Ground state of 25 particles with the image-screened repulsion 1/r − 1/√(r² + 1) in a 2D harmonic trap

25 identical classical particles move in 2 dimensions, each with the energy U = ρ²/2 at distance ρ from the centre. Each of the 300 pairs adds v = 1/r − 1/√(r² + 1), with r the straight-line distance. Enclose the lowest energy E₀ over all configurations.

Bounds are rounded outwards (lower ones down, upper ones up). Gaps come from the printed bounds.

The tangent in r² at r = 1.95 gives v ≥ 0.13226 − 0.019924r² (rounded outwards). As Σ_pairs r² ≤ 25 Σρ², each particle is left with U − 0.4981ρ² ≥ 0, and E₀ ≥ 39.6. A regular 25-gon at ρ = 1.89 has the distances 0.474, 0.94, 1.392, 1.821, 2.222, 2.588, 2.913, 3.192, 3.42, 3.595, 3.713, 3.773. Unrounded, they give v = 1.207, 0.3352, 0.1351, 0.06780, 0.03965, 0.02598, 0.01861, 0.01433, 0.01175, 0.01017, 0.009266, 0.008849, with U = 1.78605, so E₀ ≤ 91.8.

The best of 600 numerical descents (one mirror line), with its particles grouped by ρ, and with distances and energies from the unrounded positions:
particles | ρ | azimuths φ (°) | nearest r | ΣU | Σv within
3 | 0.47 to 0.48 | 64 184 304 | 0.81 to 0.82 | 0.336 | 1.340
3 | 1.08 | 4 124 245 | 0.82 to 0.84 | 1.749 | 0.190
6 | 1.28 to 1.29 | 44 84 165 205 284 325 | 0.82 to 0.84 | 4.945 | 1.728
13 | 1.99 to 2.16 | 0 27 56 84 111 138 165 193 222 249 276 304 333 | 0.88 to 0.98 | 28.155 | 5.209
Pairs between rows add 2.330 (1 with 2), 3.703 (1 with 3), 2.026 (1 with 4), 3.477 (2 with 3), 3.186 (2 with 4), 7.240 (3 with 4). The total, verified and rounded up, gives E₀ ≤ 65.614.

Let K(x, x′) = Σ_m K_m(ρ, ρ′) cos m(φ − φ′). If each K_m is a positive semidefinite form in a few functions of ρ, then Σ_ij K, with i = j included, is a sum of squares. Subtracting it and sharing the one-body terms among the pairs gives E₀ ≥ 300 min [v − 2K(x, x′) + W(x) + W(x′)] with W = [U − K(x, x)]/24. With functions adapted to the trial configuration above, a semidefinite program picks K at sampled positions, and the minimum is then bounded rigorously on small cells, and far out by the growth of U. Its dual, the relaxed optimum, is a pair distribution that no configuration need have. The table gives its (uncertified) particle count and mean ρ in zones cut midway between the rows above, omitting zones with under 0.01 and merging neighbours whose means nearly coincide. Gaps are relative to 25a|v′(a)| = 20.4, with a = 0.876 the median nearest distance.
functions for m = 0, 1, … | relaxed optimum | lower bound | gap | seconds
4 2 1 1 1 | 0.31 at 0.41, 19.36 at 1.16, 5.33 at 2.24 | 51.8 | 68% | 6.0
5 3 2 2 2 1 1 1 | 7.36 at 0.73, 4.37 at 1.51, 13.27 at 1.92 | 60.16 | 27% | 6.4
6 5 4 4 3 3 2 2 1 1 1 | 1.92 at 0.28, 7.02 at 1.03, 2.21 at 1.36, 13.85 at 2.02 | 64.835 | 3.8% | 7.5
8 7 6 6 5 5 4 4 3 3 2 2 2 1 1 1 1 | 3.59 at 0.53, 8.72 at 1.26, 12.69 at 2.09 | 65.479 | 0.66% | 16
11 9 8 8 8 7 7 6 6 5 5 4 4 4 3 3 2 2 2 2 1 1 1 | 3.28 at 0.5, 2.14 at 1.09, 6.78 at 1.29, 12.8 at 2.09 | 65.524 | 0.44% | 31

A harmonic costs nothing on a thin ring where its own sum vanishes. On the trial's largest row, the unrounded angles give Σ_ij cos m(φ − φ′) = 0.003, 0.001, 0.07, 0.05, 0.001, 0.02, 0.01, 0.0005, 0.29, 0.67, 0.04, 0.33, 164.35, 0.53 for m = 1 to 14. Of the best kernel's gap of 0.090 (with shares from unrounded values), 15% is the trial's Σ_ij K, led by m = 9 (4%). Passing from sampled positions to whole cells loses 64%, and the rest is pairs above the minimum.

The number n of particles with ρ < 1.625 is 12 in the trial and 12.2 in the best kernel's relaxed optimum. Once n is fixed, pairs with two, one or no particles there can have separate minima. For n = 12 a new kernel gives 66 × 0.217943 + 156 × 0.218444 + 78 × 0.219015 ≥ 65.544. One more kernel is made for n = 0 to 11 together and one for n = 13 to 25 together (83 s in all), and each n takes the best bound from any kernel, the earlier ones included:
n | E, at least
0 to 9 | 65.674
10 | 65.626
11 | 65.577
12 | 65.544
13 | 65.564
14 | 65.602
15 to 25 | 65.641
Bounds above 65.614 rule out all but n = 11 to 14 for a ground state. In all, 65.544 ≤ E₀ ≤ 65.614, a gap of 0.34% against the tangent's 128%.